Choosing N-representability conditions beyond P, Q and G: 5 electrons in 8 orbitals of the radical [Na][Ga][Na] with its Na1–Ga and Ga–Na3 bonds stretched to 2.90 Å

The radical GaNa₂ (SMILES [Na][Ga][Na], with its heavy atoms numbered from the left), with its Na1–Ga and Ga–Na3 bonds stretched from 2.52 to 2.90 Å. We keep 5 electrons in 8 localized ROHF/def2-SVP orbitals of the doublet, and freeze the other 48. Filled in the mean field: 1 = σ(Na1–Ga–Na3), 2 = σ′(Na1–Ga–Na3). Half filled: 3 = p(Ga). Empty: 4 = sp(Na3), 5 = p′(Ga), 6 = p(Na3), 7 = σ*(Na1–Ga), 8 = σ*(Ga–Na3).

H = Σ h_pq E_pq + ½ Σ (pq|rs)(E_pq E_rs − δ_qr E_ps), where E_pq = a_p†a_q + b_p†b_q, and a and b annihilate up and down electrons. Our bounds are for this finite model, defined by these rounded integrals, with h_pq = h_qp, (pq|rs) = (qp|rs) = (rs|pq) and all others zero. Repulsion integrals under 12 were replaced by their mean field. All energies are in millihartree.
h11 = −1417, h22 = −997, h33 = −1045, h44 = −552, h55 = −1127, h66 = −651, h77 = −838, h88 = −838, h14 = −12, h17 = 115, h18 = −115, h24 = −111, h27 = 144, h28 = 144, h36 = 104, h47 = 101, h48 = 82, h78 = −29
(11|11) = 337, (11|22) = 238, (11|33) = 274, (11|44) = 131, (11|55) = 320, (11|66) = 165, (11|77) = 244, (11|88) = 244, (22|22) = 205, (22|33) = 204, (22|44) = 134, (22|55) = 221, (22|66) = 155, (22|77) = 200, (22|88) = 200, (33|33) = 257, (33|44) = 124, (33|55) = 257, (33|66) = 158, (33|77) = 206, (33|88) = 206, (44|44) = 219, (44|55) = 127, (44|66) = 176, (44|77) = 103, (44|88) = 160, (55|55) = 336, (55|66) = 157, (55|77) = 228, (55|88) = 228, (66|66) = 201, (66|77) = 123, (66|88) = 188, (77|77) = 236, (77|88) = 169, (88|88) = 236
(12|12) = 46, (13|13) = 52, (15|15) = 67, (17|17) = 34, (18|18) = 34, (23|23) = 13, (24|24) = 13, (26|26) = 13, (27|27) = 36, (28|28) = 36, (35|35) = 15, (36|36) = 19, (46|46) = 15, (68|68) = 28
(11|14) = 12, (11|17) = −44, (11|18) = 44, (11|24) = 32, (11|27) = −55, (11|28) = −55, (11|36) = −43, (11|47) = −29, (11|78) = 31, (22|17) = −15, (22|18) = 15, (22|24) = 22, (22|27) = −25, (22|28) = −25, (22|36) = −17, (22|47) = −15, (22|78) = 17, (33|17) = −27, (33|18) = 27, (33|24) = 25, (33|27) = −34, (33|28) = −34, (33|36) = −34, (33|47) = −22, (33|78) = 17, (44|12) = −21, (44|24) = −20, (44|27) = −24, (44|28) = 22, (44|36) = 12, (55|17) = −41, (55|18) = 41, (55|24) = 28, (55|27) = −47, (55|28) = −47, (55|36) = −39, (55|47) = −27, (55|78) = 25, (66|12) = −23, (66|27) = −28, (66|28) = 20, (77|12) = 33, (77|14) = 13, (77|17) = −35, (77|24) = 25, (77|28) = −44, (77|36) = −32, (77|47) = −16, (77|78) = 18, (88|12) = −33, (88|18) = 35, (88|24) = 15, (88|27) = −44, (88|47) = −16, (88|78) = 18
(12|17) = −25, (12|18) = −25, (12|27) = 13, (12|28) = −13, (12|36) = −12, (13|16) = −16, (13|68) = −15, (15|57) = −14, (15|58) = 14, (17|27) = 15, (17|28) = 13, (17|36) = 14, (18|27) = −13, (18|28) = −15, (26|68) = 17, (27|78) = −12, (28|36) = 21, (28|78) = −12

How cheaply can we bound the energy E of the lowest doublet to within 1? The variational 2-RDM (two-electron reduced density matrix) lower bound, or bootstrap, is a semidefinite program. Its unknowns are the one- and two-body moments (expectation values), and it minimizes ⟨H⟩ under conditions that the true state meets. The moments that it finds, the minimizer, need not be those of any state. They can be taken real, and averaged over spin rotations and the changes of orbitals' signs that leave H unchanged. For an open shell, averaging over rotations makes the program smaller but the bound weaker. We start with the sum rules ⟨N⟩ = 5, ⟨E_pq N⟩ = 5⟨E_pq⟩ and ⟨S²⟩ = ¾, and with ⟨O†O⟩ ≥ 0 for every O that removes two electrons (the P condition), adds two (Q) or moves one (G). At each step we try further conditions, going on to larger ones, up to a limit, if none gains much. We shortlist them by their results, and from that list keep the cheapest that meets the target, or else the cheapest that gains at least three quarters as much as the best.

For orbital 1, say, n1 = E11, q1 = n1 − 1, S1 is its spin, and z1, s1 and d1 project on zero, single and double occupation. A configuration lists the number of electrons in each orbital. The upper bound comes from a truncated configuration-interaction (CI) trial state, here multireference CISD (up to two electrons moved from 22100000, 20100002 or 02102000), at −3607.97. Its main configurations, with their weights rounded down, are 22100000 91.4%, 20100002 1.3%, 02102000 1.1%, 20100020 0.96%, 21000101 0.69%, 20100011 0.62%. We build several such states with the help of full CI, which is affordable here, and pick one with a small error. Full CI also guides the search, by showing how much is left to gain. Numbers are computed in floating point unless they are called proved. Proved bounds are rounded outwards. Unproved energies and gains can be off by 1 in their last digit, as we round them so that they add up. Working uses the printed numbers, an expectation value given without working uses the unrounded moments, and a 0 may be a small number rounded.

Step 1. P, Q and G give −3618.74, which leaves a gap of 10.77. We show a few of the moments, rounded, in units of 10⁻⁴. We mostly pick ones that differ a lot from the trial state's, or that a test below depends on.
moment | meaning | trial state | minimizer
d5 | p′(Ga) doubly occupied | 124 | 254
q3 | excess electrons in p(Ga) | −107 | −1386
s3 | p(Ga) singly occupied | 9880 | 8543
z1 | σ(Na1–Ga–Na3) empty | 153 | 345
S1·S3 | spin correlation of σ(Na1–Ga–Na3) and p(Ga) | 5 | 137
S3·S5 | spin correlation of p(Ga) and p′(Ga) | 0 | 125
E84 | an electron from sp(Na3) to σ*(Ga–Na3) | −292 | −891
Against the trial state, the minimizer changes the terms of H that move no electrons by +35.5. Among the others, it saves most on moving an electron from sp(Na3) to σ*(Ga–Na3) (−9.8), then a pair from σ(Na1–Ga–Na3) to p′(Ga) (−5.1), then an electron from σ*(Na1–Ga) to σ*(Ga–Na3) (−4.6).

To find the numbered tests, we scan thousands of simple inequalities at the minimizer, and pick a few that it breaks, favouring short ones with a large estimated gain.

(1) The spin of p(Ga) can couple to p′(Ga) only while that holds one electron, and S3·S5 is −¾ in a singlet and ¼ in a triplet. So S3·S5 ≤ ¼ s5.
⟨¼ s5 − S3·S5⟩ = ¼(46) − 125 = −113.5, which is impossible. The trial state gives 0.

(2) W = S1·S7 − S1·S3 vanishes unless σ(Na1–Ga–Na3) has an unpaired electron. If only orbital 7 has one too, W ≥ −¾, and if only 3 has, W ≥ −¼. If both have, W is 0 in the quartet and ±½√3 in the doublets. So, rounding down, W ≥ −⅞ s1.
⟨⅞ s1 + S1·S7 − S1·S3⟩ = ⅞(47) + (−36) − 137 ≈ −132, which is impossible. The trial state gives 61. Mixing in 132/193 ≈ 68% of the trial state would repair it, so alone it can close at most that much of the gap.

(3) The spin of σ(Na1–Ga–Na3) can't pair fully with σ*(Na1–Ga) and σ*(Ga–Na3) at once. They have spin j ≤ 1, and its product with a spin ½ is at least −(j + 1)/2. So S1·(S7 + S8) ≥ −s1.
⟨s1 + S1·S7 + S1·S8⟩ = 47 + (−36) + (−46) = −35, which is impossible. The trial state gives 53.

Erdahl's T1 condition is ⟨O†O + OO†⟩ ≥ 0 for any sum O of products of three annihilators. The three-body terms cancel. T2 is like T1, but for products of a creator followed by two annihilators. T2′ extends T2 by letting each of its two squares add its own single annihilators, on any of the same orbitals, to O. Braces limit O to some orbitals. Three sets in braces give the orbitals for each of O's three factors. Doublet or quartet limits O to that spin. We can ask that a few orbitals have a positive reduced density matrix, with only the electron numbers and spins that the other orbitals can complete. Its higher moments are new unknowns, shared with any other condition on those orbitals.
A condition's cost is its number of Lagrange multipliers: one for an equation or inequality, and r(r + 1)/2 for each spin block with r rows, which makes 6304 for P, Q and G. Its least eigenvalue is that of its matrix at the current minimizer, in the moments' units, with a row for each distinct product of operators. Its gain is the rise in the bound when we add it and solve again. A density matrix has a row for each allowed state. Higher moments are chosen to make the least eigenvalue as large as possible, even where kept conditions share them.
To search for good orbitals for a type of condition, we estimate the gains of many choices, solve with up to three of the most promising, and list the best. Other candidates may just take the orbitals of a numbered test. In all we solve with 23 conditions, and list 12. From a long list like this one we also drop some at random, but never the best of all.
condition | cost | least eigenvalue | gain
(1) alone | 1 | – | 0.33
(2) alone | 1 | – | 0.41
density matrix of {3,5} | 15 | −57 | 0.33
T2′ on {1,3} | 81 | −165 | 0.38
density matrix of {1,7,8} | 104 | −3.0 | 0.44
density matrix of {1,3,5} | 104 | −16 | 0.83
(3) for every choice of orbitals | 168 | – | 0.09
(2) for every choice of orbitals | 336 | – | 0.56
doublet T1 on {3,5}{1,7,8}{2,5,7,8} | 703 | −119 | 0.98
density matrix of {1,2,3,8} | 847 | −6.4 | 2.26
T1 on {1,2,3,7,8} | 875 | −119 | 0.36
T2 on {1,2,8}†{1,2,7}{1,3,8} | 1626 | −172 | 1.63
We keep the density matrix of {1,2,3,8}, and the gap falls to 8.51.

Step 2.
moment | meaning | trial state | minimizer
q3 | excess electrons in p(Ga) | −107 | −1102
s3 | p(Ga) singly occupied | 9880 | 8797
S2·S3 | spin correlation of σ′(Na1–Ga–Na3) and p(Ga) | 14 | 72
S3·S5 | spin correlation of p(Ga) and p′(Ga) | 0 | 76
E84 | an electron from sp(Na3) to σ*(Ga–Na3) | −292 | −746

(4) While p(Ga) holds one electron, the other orbitals have spin 0 or 1, to make ½ in all. Then S3·S = ½(S² + S3² − (S − S3)²) is ¾ or −¼. So S3·S ≤ ¾ s3.
⟨S3·S⟩ = ⟨¾ s3 + S1·S3 + S2·S3 + S3·S4 + S3·S5 + S3·S6 + S3·S7 + S3·S8⟩ = ¾(8797) + 8 + 72 + 7 + 76 + (−27) + (−4) + 4 ≈ 6734
⟨¾ s3 − S3·S⟩ = ¾(8797) − 6734 ≈ −136, which is impossible. The trial state gives 3.9.

(5) Let T = S3 + S6, the spin of p(Ga) and p(Na3), and R = S − T. They must couple to spin ½, so T·S = ½(S² + T² − R²) is 0 if T² = 0, and otherwise has these ranges: T² = ¾, −¼ to ¾; T² = 2, −½ to 1. So T² − T·S ≥ 0.
⟨T·R⟩ = ⟨S1·S3 + S2·S3 + S3·S4 + S3·S5 + S3·S7 + S3·S8 + S1·S6 + S2·S6 + S4·S6 + S5·S6 + S6·S7 + S6·S8⟩ = 8 + 72 + 7 + 76 + (−4) + 4 + (−10) + 6 + 3 + 0 + 24 + (−1) = 185
With T·S = T² + T·R, ⟨T² − T·S⟩ = ⟨−T·R⟩ = −185, which is impossible. The trial state gives 4.2.

We solve with 19 conditions, and list 12.
condition | cost | least eigenvalue | gain
(4) alone | 1 | – | 0.11
(5) alone | 1 | – | 0.19
(4) for every choice of orbitals | 8 | – | 0.19
density matrix of {1,2,7} | 104 | −6.4 | 0.78
T2′ on {1,2,7} | 606 | −58 | 0.48
T1 on {1,2,5}{5,7,8}{1,2,4,7,8} | 1602 | −81 | 0.57
T2 on {1,2,4}†{1,2,7}{4,7,8} | 1626 | −74 | 1.17
T2 on {1,2,8}†{1,2,7}{1,3,8} | 1626 | −49 | 0.44
doublet T1 on {1,2,5}{2,5,7,8}{1,4,5,7,8} | 1711 | −81 | 0.60
T1 on {1,2,4,5,7,8} | 2695 | −81 | 0.68
quartet T2 on {1,2,5,7,8}†{1,4,5,7,8}{2,4,5,7,8} | 2850 | −85 | 2.26
T2′ on {1,2,7,8} | 2928 | −104 | 1.91
We keep quartet T2 on {1,2,5,7,8}†{1,4,5,7,8}{2,4,5,7,8}, and the gap falls to 6.25.

Step 3.
moment | meaning | trial state | minimizer
n4 | electrons in sp(Na3) | 200 | 561
q3 | excess electrons in p(Ga) | −107 | −724
s3 | p(Ga) singly occupied | 9880 | 9176
E82 | an electron from σ′(Na1–Ga–Na3) to σ*(Ga–Na3) | 550 | 469
E84 | an electron from sp(Na3) to σ*(Ga–Na3) | −292 | −638

We solve with 11 conditions, and list 8.
condition | cost | least eigenvalue | gain
doublet T1 on {5}{1,2,3,4,7,8}{1,2,3,4,6,7,8} | 1176 | −39 | 0.22
T1 on {1,2,4,5,7,8} | 2695 | −36 | 0.19
T2′ on {1,2,7,8} | 2928 | −49 | 0.51
T1 on {1,2,3,4,5,7,8} | 6958 | −45 | 0.31
T1 on {1,2,3,5,7}{1,2,3,5,7,8}{2,3,4,5,6,7,8} | 11145 | −42 | 0.57
T2 on {1,6,7,8}†{1,2,3,6,7}{2,3,6,7,8} | 11146 | −85 | 1.01
all of T1 | 15792 | −65 | 0.84
T2 on {1,2,4,6,7,8}†{1,2,3,6,7,8}{1,2,3,6,7,8} | 27531 | −93 | 1.87
We keep T2 on {1,2,4,6,7,8}†{1,2,3,6,7,8}{1,2,3,6,7,8}, and the gap falls to 4.38.

Step 4.
moment | meaning | trial state | minimizer
q3 | excess electrons in p(Ga) | −107 | −895
s3 | p(Ga) singly occupied | 9880 | 9022
S1·S5 | spin correlation of σ(Na1–Ga–Na3) and p′(Ga) | 0 | 23
S3·S5 | spin correlation of p(Ga) and p′(Ga) | 0 | 50
E84 | an electron from sp(Na3) to σ*(Ga–Na3) | −292 | −699
Against the trial state, the minimizer changes the terms of H that move no electrons by +20.6. Among the others, it saves most on moving an electron from sp(Na3) to σ*(Ga–Na3) (−6.7), then an electron from σ′(Na1–Ga–Na3) to σ*(Ga–Na3) (−2.4), then an electron from σ*(Na1–Ga) to σ*(Ga–Na3) (−2.0).

(6) While p′(Ga) holds one electron, the other orbitals have spin 0 or 1, to make ½ in all. Then S5·S = ½(S² + S5² − (S − S5)²) is ¾ or −¼. So S5·S ≤ ¾ s5.
⟨S5·S⟩ = ⟨¾ s5 + S1·S5 + S2·S5 + S3·S5 + S4·S5 + S5·S6 + S5·S7 + S5·S8⟩ = ¾(93) + 23 + 21 + 50 + 1 + 5 + (−3) + 4 ≈ 171
⟨¾ s5 − S5·S⟩ = ¾(93) − 171 ≈ −101, which is impossible. The trial state gives 0.

We solve with 9 conditions, and list 8.
condition | cost | least eigenvalue | gain
(6) for every choice of orbitals | 8 | – | 0.07
doublet T1 on {1,2,5,7}{1,2,3,4,5,8}{2,3,4,5,7,8} | 5460 | −29 | 0.10
T2 on {1,2,4,5,7}†{1,4,5,8}{1,5,7,8} | 7945 | −40 | 0.11
T2′ on {1,2,5,7,8} | 10455 | −44 | 0.31
T2 on {1,6,7,8}†{1,2,3,6,7}{2,3,6,7,8} | 11146 | 4.8 | 0.00
all of T1 | 15792 | −40 | 0.31
T2′ on {1,2,4,5,7,8} | 30201 | −78 | 1.16
T2′ on {1,2,3,4,5,6,7,8}†{1,2,3,5,7}{1,2,3,5,8} | 48876 | −73 | 1.64
The last addition has cut the gain of T2 on {1,6,7,8}†{1,2,3,6,7}{2,3,6,7,8} from 1.01 to 0.00. We keep T2′ on {1,2,3,4,5,6,7,8}†{1,2,3,5,7}{1,2,3,5,8}, and the gap falls to 2.74.

Step 5.
moment | meaning | trial state | minimizer
n4 | electrons in sp(Na3) | 200 | 496
q3 | excess electrons in p(Ga) | −107 | −706
s3 | p(Ga) singly occupied | 9880 | 9253
E82 | an electron from σ′(Na1–Ga–Na3) to σ*(Ga–Na3) | 550 | 450
E84 | an electron from sp(Na3) to σ*(Ga–Na3) | −292 | −570

We solve with 4 conditions, and list 3.
condition | cost | least eigenvalue | gain
density matrix of {1,2,4,8} | 847 | −0.22 | 0.07
doublet T1 | 14196 | −22 | 0.07
T2′ on {1,2,4,5,7,8} | 30201 | −25 | 0.25
We keep T2′ on {1,2,4,5,7,8}, and the gap falls to 2.49.

In one more step we solve with 4 conditions, but the one that we would keep narrows the gap by only 5%. We stop without it.

These five additions cost 110305, and fall short of the target. Leaving out each addition in turn would lose 0.08, 0.00, 0.18, 0.73 and 0.25. For comparison, P, Q and G would leave 7.30 with all of T1 at a cost of 15792, or 0.97 with all of T2′ at a cost of 164856.

For the member of the multiplet with Sz = S, which S₊ annihilates, instead of the average over rotations, P, Q and G alone would cost 18200 and leave an energy gap of 7.62.

For the conditions that we kept, the Lagrange multipliers write H as a constant plus terms with nonnegative expectation values (a sum-of-squares certificate, too long to print). Rounding them and the trial state, checking in exact arithmetic and rounding the result outwards proves −3610.47 ≤ E ≤ −3607.96.
Evaluating the certificate in the trial state shows where the remaining gap is, rounded so as to add up: 0.28 in P, 0.40 in Q, 0.50 in G, 0.06 in the density matrix of {1,2,3,8}, 0.35 in T2 on {1,2,4,6,7,8}†{1,2,3,6,7,8}{1,2,3,6,7,8}, 0.62 in T2′ on {1,2,3,4,5,6,7,8}†{1,2,3,5,7}{1,2,3,5,8} and 0.28 in T2′ on {1,2,4,5,7,8}. The other condition has under 0.01. Full CI gives −3608.41, so 0.44 of the gap is the trial state's own error.